Gap of a frustration-free condensate with 6 modes

N bosons with annihilators a, b, c, d, e, f have the Hamiltonian H/N, where H = B₁†B₁ + B₂†B₂ + B₃†B₃ + 2B₄†B₄ + 2B₅†B₅ + B₆†B₆ + B₇†B₇ and
B₁ = ac − b²
B₂ = ae − bd
B₃ = af − 2be
B₄ = af − 2cd
B₅ = be − cd
B₆ = bf − 2ce
B₇ = df − 2e²
Bound the least nonzero level Δ as N → ∞.

All bounds are rounded outwards (lower ones down, upper ones up). The percentage width comes from the printed bounds.

H is a sum of positive terms hᵢⱼ, one for each pair of particles. On monomials in the creation operators it acts by differentiation, and is an integer matrix. It conserves n(b) + 2n(c) − 2n(d) − n(e) and n(b) + 2n(c) − n(d) + n(f). Two particles: H = [[1,−2], [−1,2]] on ac,b²; H = [[1,−1], [−1,1]] on ae,bd; H = [[3,−2,−4], [−2,6,−2], [−4,−2,10]] on af,be,cd; H = [[1,−2], [−2,4]] on bf,ce; H = [[1,−4], [−2,8]] on df,e²; and H = 0 on any other pair. So a pair term has norm 12.

Upper bounds. A condensate φ on which every B vanishes has zero energy. Move one boson to an eigenvector of the weighted sum of ∇B∇Bᵀ/|φ|². That state is an eigenstate of H/N up to an error of order 1/√N, so each nonzero eigenvalue x is at least Δ. A search for condensates with low x gave these examples. By amplitudes a:b:c:d:e:f,
1:0:0:0:0:0 has [[0,0,0,0,0,0], [0,0,0,0,0,0], [0,0,1,0,0,0], [0,0,0,0,0,0], [0,0,0,0,1,0], [0,0,0,0,0,3]], x³(x − 1)²(x − 3) = 0, so Δ ≤ 1.
0:0:1:0:0:0 has [[1,0,0,0,0,0], [0,0,0,0,0,0], [0,0,0,0,0,0], [0,0,0,10,0,0], [0,0,0,0,4,0], [0,0,0,0,0,0]], x³(x − 1)(x − 4)(x − 10) = 0, so Δ ≤ 1.
0:0:0:1:0:0 has [[0,0,0,0,0,0], [0,1,0,0,0,0], [0,0,10,0,0,0], [0,0,0,0,0,0], [0,0,0,0,0,0], [0,0,0,0,0,1]], x³(x − 1)²(x − 10) = 0, so Δ ≤ 1.
0:0:0:0:0:1 has [[3,0,0,0,0,0], [0,1,0,0,0,0], [0,0,0,0,0,0], [0,0,0,1,0,0], [0,0,0,0,0,0], [0,0,0,0,0,0]], x³(x − 1)²(x − 3) = 0, so Δ ≤ 1.
1:0:0:1:0:0 has [[0,0,0,0,0,0], [0,1,0,0,−1,0], [0,0,11,0,0,−4], [0,0,0,0,0,0], [0,−1,0,0,1,0], [0,0,−4,0,0,4]]/2, x³(x − 1)(2x² − 15x + 14) = 0, so Δ ≤ 1.
0:0:1:0:0:12 has [[433,0,0,−48,0,0], [0,144,0,0,−24,0], [0,0,0,0,0,0], [−48,0,0,154,0,0], [0,−24,0,0,4,0], [0,0,0,0,0,0]]/145, x³(145x − 148)(21025x² − 85115x + 64378) = 0, so Δ ≤ 1.007.

Lower bounds. H² sums products of pair terms that coincide (≥ 0), share one particle (T) or are disjoint (R ≥ 0). If T + tR ≥ κH for n particles and some fixed t, averaging over the n-subsets of N particles gives T + tR(n − 3)/(N − 3) ≥ κH(N − 2)/(n − 2). For large N the left side is at most H², so Δ ≥ κ/(n − 2). For n = 3, κ is the least generalized eigenvalue away from the zero mode. On the classes of connected states on which H acts, leaving out repeated spectra:
a²c,ab²: H = [[2,−2], [−2,2]], T = [[2,−2], [−2,2]], κ = 1
a²f,abe,acd,b²d: H = [[6,−2,−4,0], [−4,7,−2,−2], [−8,−2,11,−2], [0,−1,−1,4]], T = [[18,−8,−16,12], [−16,17,6,−14], [−32,6,36,−20], [12,−7,−10,10]], 31κ³ − 222κ² + 327κ − 64 = 0, κ = 0.2307
abc,b³: H = [[1,−6], [−1,6]], T = [[4,−24], [−4,24]], κ = 4
abf,ace,b²e,bcd: H = [[4,−2,−4,−4], [−2,6,−2,−1], [−2,−1,14,−2], [−4,−1,−4,11]], T = [[10,−2,−32,−2], [−2,18,−22,−3], [−16,−11,120,−17], [−2,−3,−34,24]], 52κ³ − 677κ² + 2212κ − 2019 = 0, κ = 1.600
acf,b²f,bce,c²d: H = [[4,−2,−2,−8], [−1,4,−2,0], [−2,−4,10,−4], [−4,0,−2,20]], T = [[22,−2,2,−88], [−1,10,−16,16], [2,−32,56,−56], [−44,16,−28,200]], 19κ³ − 300κ² + 1085κ − 258 = 0, κ = 0.2556
adf,ae²,bde,cd²: H = [[4,−4,−2,−8], [−2,10,−1,0], [−2,−2,7,−4], [−4,0,−2,20]], T = [[22,−16,8,−88], [−8,34,−11,20], [8,−22,17,−44], [−44,20,−22,200]], (κ − 1)(20κ² − 277κ + 732) = 0, κ = 1
aef,bdf,be²,cde: H = [[4,−1,−4,−4], [−1,3,−4,−2], [−2,−2,20,−2], [−4,−2,−4,14]], T = [[10,11,−56,−14], [11,6,−44,−12], [−28,−22,264,−32], [−14,−12,−64,84]], 37κ³ − 674κ² + 2275κ + 2022 = 0, κ = −0.7263
af²,bef,cdf,ce²: H = [[6,−2,−4,0], [−4,7,−2,−4], [−8,−2,11,−4], [0,−2,−2,16]], T = [[18,−8,−16,24], [−16,20,12,−64], [−32,12,36,−64], [24,−32,−32,160]], 31κ³ − 441κ² + 1224κ − 832 = 0, κ = 1.043
def,e³: H = [[1,−12], [−2,24]], T = [[16,−192], [−32,384]], κ = 16
That proves nothing.
For n = 4, t = 1, κ is the least generalized eigenvalue away from the zero mode. On the worst classes of connected states on which H acts, leaving out repeated spectra:
a³f,a²be,a²cd,ab²d: H = [[9,−2,−4,0], [−6,8,−2,−2], [−12,−2,12,−2], [0,−2,−2,4]], T + R = [[54,−16,−32,12], [−48,36,12,−16], [−96,12,74,−22], [36,−16,−22,14]], 17κ³ − 216κ² + 666κ − 460 = 0, κ = 0.9758
acf²,b²f²,bcef,c²df,c²e²: H = [[7,−2,−2,−8,0], [−1,6,−2,0,0], [−4,−8,11,−4,−8], [−8,0,−2,21,−4], [0,0,−2,−2,24]], T + R = [[62,−4,−6,−120,48], [−2,28,−22,16,16], [−12,−88,100,−32,−224], [−120,32,−16,272,−128], [24,16,−56,−64,448]], 83κ⁴ − 3326κ³ + 41976κ² − 178144κ + 147712 = 0, κ = 1.082
aef²,bdf²,be²f,cdef,ce³: H = [[7,−1,−4,−4,0], [−1,5,−4,−2,0], [−4,−4,21,−2,−6], [−8,−4,−4,15,−12], [0,0,−2,−2,36]], T + R = [[38,22,−72,−30,72], [22,20,−56,−18,48], [−72,−56,328,−12,−288], [−60,−36,−24,148,−480], [24,16,−96,−80,1056]], 359κ⁴ − 18949κ³ + 290122κ² − 1380960κ + 910400 = 0, κ = 0.7809
So Δ ≥ 0.390.

Lower bounds on Δ as n grows. Knabe's version uses only the n-particle gap ε and the pair term's norm, and the other columns are κ/(n − 2):
n | largest matrix | gap ε of H ≥ | Knabe (ε − 12)/(n − 2) | t = 0 | t = 1 | t = 100 | seconds
3 | 4 | 3 | none | fails (≈ −0.73) | fails (≈ −0.73) | fails (≈ −0.73) | 0.04
4 | 8 | 4 | none | 0.135 | 0.390 | 0.487 | 0.2
5 | 10 | 5 | none | 0.505 | 0.610 | 0.610 | 0.4
7 | 20 | 7 | none | 0.733 | 0.733 | 0.733 | 0.7
10 | 47 | 9.845 | none | 0.789 | 0.798 | 0.811 | 2

So 0.811 ≤ Δ ≤ 1, a width of 19% of the upper bound. A worst state (uncertified) at n = 10, t = 100 has mean composition 69:9:2:16:1:3%, against 100:0:0:0:0:0% for the nearest tied best condensate above.